Γ₈⊗(e + t₂) Jahn–Teller model: seventh level of a sector

An electronic quartet is coupled to five degenerate vibrations aᵢ through Hermitian 4×4 matrices with ΓᵢΓₖ + ΓₖΓᵢ = 2δᵢₖ. Their number of quanta, N = Σaᵢ†aᵢ, has no cut-off, and in units of one quantum
H = N + 0.2ΣᵢΓᵢ(aᵢ + aᵢ†).
Enclose the seventh-lowest eigenvalue E among the states that H connects to a state with no quanta.

Bounds are rounded outwards (lower ones down, upper ones up). Gaps come from the printed numbers.

With A = ΣΓᵢaᵢ, anticommutation gives AA† + A†A = 2N + 5. So repeated A† generates a chain from N = 0, along which A†A takes the values 0, 5, 2, 7, 4, …. In this chain d(n) = ⟨n|H|n⟩ and β(n) = ⟨n−1|H|n⟩², counting sites from 0.
d(2j) = 2j, β(2j) = 0.04(2j).
d(2j+1) = 2j + 1, β(2j+1) = 0.04(2j+5).
Thus d = 0, 1, 2, 3, 4, 5, 6, 7, … and β = 0, 0.2, 0.08, 0.28, 0.16, 0.36, 0.24, 0.44, ….

For any weight q > 0, a link can lower the energy by at most qψ(n)² + (β/q)ψ(n−1)², by a completed square. So H ≥ diag R, with R(n) = d(n) − q(n) − β(n+1)/q(n+1) and q(0) = 0. For the tail, q(2j) = 0.2(2j) and q(2j+1) = 0.08(2j+5) give
R(2j) = 2j − 0.2(2j) − 0.5 = 1.6j − 0.5,
R(2j+1) = 2j + 1 − 0.08(2j+5) − 0.2 = 1.84j + 0.4.
Beyond site 9, R(n) ≥ R(10) = 7.5 ≥ x = 5.884, so there the pivots of H − x, eliminated inwards by p(n) = d(n) − x − β(n+1)/p(n+1), are at least q(n). From q(10) = 2, rounding down:
p(9): 3.116 − 0.4/2 → 2.916
p(8): 2.116 − 0.52/2.916 → 1.937
p(7): 1.116 − 0.32/1.937 → 0.95
p(6): 0.116 − 0.44/0.95 → −0.348
p(5): −0.884 + 0.24/0.348 → −0.195
p(4): −1.884 + 0.36/0.195 → −0.038
p(3): −2.884 + 0.16/0.038 → 1.326
p(2): −3.884 − 0.28/1.326 → −4.096
p(1): −4.884 + 0.08/4.096 → −4.865
p(0): −5.884 + 0.2/4.865 → −5.843
With six negative pivots, Sylvester's law of inertia allows at most six levels below x, so E ≥ 5.884.

Cutting the chain after site 9 can only raise each level (Ritz). At x = 5.886, rounding up:
p(9): 3.114 → 3.114
p(8): 2.114 − 0.52/3.114 → 1.948
p(7): 1.114 − 0.32/1.948 → 0.95
p(6): 0.114 − 0.44/0.95 → −0.349
p(5): −0.886 + 0.24/0.349 → −0.198
p(4): −1.886 + 0.36/0.198 → −0.067
p(3): −2.886 + 0.16/0.067 → −0.497
p(2): −3.886 + 0.28/0.497 → −3.322
p(1): −4.886 + 0.08/3.322 → −4.861
p(0): −5.886 + 0.2/4.861 → −5.844
Seven are negative, so E < 5.886.

Likewise, with more digits and enough sites to converge, for levels 1 to 8:
level | uncoupled | lower | upper
1 | 0 | −0.1759 | −0.1758
2 | 1 | 1.0809 | 1.0810
3 | 2 | 1.8474 | 1.8475
4 | 3 | 3.0600 | 3.0601
5 | 4 | 3.8677 | 3.8678
6 | 5 | 5.0417 | 5.0418
7 | 6 | 5.8853 | 5.8854
8 | 7 | 7.0256 | 7.0257
Levels 2 and 3 stay at least 0.766 apart.

Levels 6 to 8 have the mean spacing D ≈ 0.992. Each row is a separate certificate, whose pivots keep more digits than the worked ones.
last site kept | lower (pivots) | upper (chain cut there) | gap/D | time
6 | 5.86 | 6.23 | 0.37 | 3 ms
7 | 5.876 | 5.922 | 0.046 | 3 ms
8 | 5.877 | 5.889 | 0.012 | 4 ms
9 | 5.88525 | 5.88548 | 2.3e-4 | 3 ms
11 | 5.88536794 | 5.88536809 | 1.5e-7 | 3 ms
12 | 5.8853680262 | 5.8853680310 | 4.8e-9 | 3 ms

The uncertified eigenvector's largest weights are 48% on site 6, 24% on site 5 and 23% on site 7, with ⟨N⟩ ≈ 5.98.